A strict-correlation bound on the ground state of four electrons hopping on 7 sites of a simple cubic lattice

A finite lattice model has four spin-polarized electrons, at most one per site. The sites are A (0,1,0), B (2,0,1), C (0,1,1), D (1,1,1), E (2,1,1), F (0,2,1), G (1,2,1). The screened pair energy 100 exp(−r/3)/r is rounded to w = 72, 44, 32, 26, 21, 18, 14 at squared distances r² = 1, 2, 3, 4, 5, 6, 8. With n_i counting the particles on site i, the Hamiltonian is Ĥ = T + W, where W is the total repulsion and T hops with amplitude −t = −8 along the bonds AC, BE, CD, CF, DE, DG, FG. E₀ is its lowest eigenvalue.

Bounds are rounded outwards (lower ones down, upper ones up). Gaps come from the printed numbers.

The pair energies are
   B  C  D  E  F  G
A 18 72 44 21 44 32
B    21 44 72 14 21
C       72 26 72 44
D          72 44 72
E             21 44
F                72

Upper bounds. Without hopping, the best configuration (list of occupied sites) is ABEF, with repulsion 18 + 21 + 44 + 72 + 14 + 21 = 190, so E₀ ≤ 190. A trial vector from diagonalizing 35 states gives E₀ ≤ 180.23, with ⟨n⟩ = A 0.96, B 1.00, C 0.07, D 0.16, E 0.81, F 0.86, G 0.14. Gaps are relative to the 9.77 that hopping gains.

Lower bounds. For any potential u, Ĥ = (T + Σ u_i n_i) + (W − Σ u_i n_i). The first part describes free fermions, and is at least the sum of its lowest filled levels, which are rounded down here. The second is classical, and is at least its minimum over the 35 configurations.
1. Take u = 0. The filled levels sum to −18.22 − 9.49 − 5.14 + 0.00 = −32.85. The classical minimum is 190, at ABEF. So E₀ ≥ 157.15 (gap 236%).
2. Take the mean field of the trial occupations, Σ_{j≠i} w_ij ⟨n_j⟩, rounded and shifted: u = (0, 10, 102, 109, 41, 6, 75). The filled levels sum to −0.71 + 4.49 + 8.02 + 42.00 = 53.80. The classical minimum is 274 − 296 = −22, at BCDG. So E₀ ≥ 31.80 (gap 1519%).
3. Maximize over u, which is Kohn–Sham theory with the strictly correlated functional, and round: u = (11, 0, 34, 49, 31, 19, 34). The filled levels sum to −2.03 + 7.26 + 13.65 + 28.64 = 47.52. The classical minimum is 208 − 79 = 129, at ABCG (tied with ABDF, ABEF, ACEG and BCEG). So E₀ ≥ 176.52 (gap 38%).

Before u is rounded, mixtures of the free ground states and of the classical minima share one density, A 0.93, B 0.99, C 0.19, D 0.23, E 0.67, F 0.81, G 0.19 (uncertified; rounding makes them total 4.01). The determinant of the filled levels is itself a trial state, with energy at most 184.0. The gap of 3.71 has two sources: the trial vector lies 1.68 above step 3's sum of levels and 2.03 above its classical minimum. Eight of the vector's likeliest configurations are
configuration | repulsion W | Σu | W − Σu above its minimum | probability
ABEF | 18 + 21 + 44 + 72 + 14 + 21 = 190 | 61 | 0 | 0.653
ABDF | 18 + 44 + 44 + 44 + 14 + 44 = 208 | 79 | 0 | 0.141
ABEG | 18 + 21 + 32 + 72 + 21 + 44 = 208 | 76 | 3 | 0.090
ABFG | 18 + 44 + 32 + 14 + 21 + 72 = 201 | 64 | 8 | 0.032
BCEF | 21 + 72 + 14 + 26 + 72 + 21 = 226 | 84 | 13 | 0.028
ABCE | 18 + 72 + 21 + 21 + 72 + 26 = 230 | 76 | 25 | 0.021
ABDG | 18 + 44 + 32 + 44 + 21 + 72 = 231 | 94 | 8 | 0.012
BCEG | 21 + 72 + 21 + 26 + 44 + 44 = 228 | 99 | 0 | 0.0074

Changing the hopping, with u optimized anew and each gap relative to that hopping's gain:
t | E₀ ≥, with u = 0 | E₀ ≥, best u | E₀ ≤ | gap
2 | 181.7 | 189.070 | 189.347 | 42%
5 | 169.4 | 184.21 | 186.00 | 45%
8 | 157.1 | 176.52 | 180.23 | 38%
15 | 128.4 | 153.96 | 161.16 | 25%
50 | −15.2 | 20.32 | 33.87 | 8.7%
200 | −630.8 | −585.19 | −572.36 | 1.7%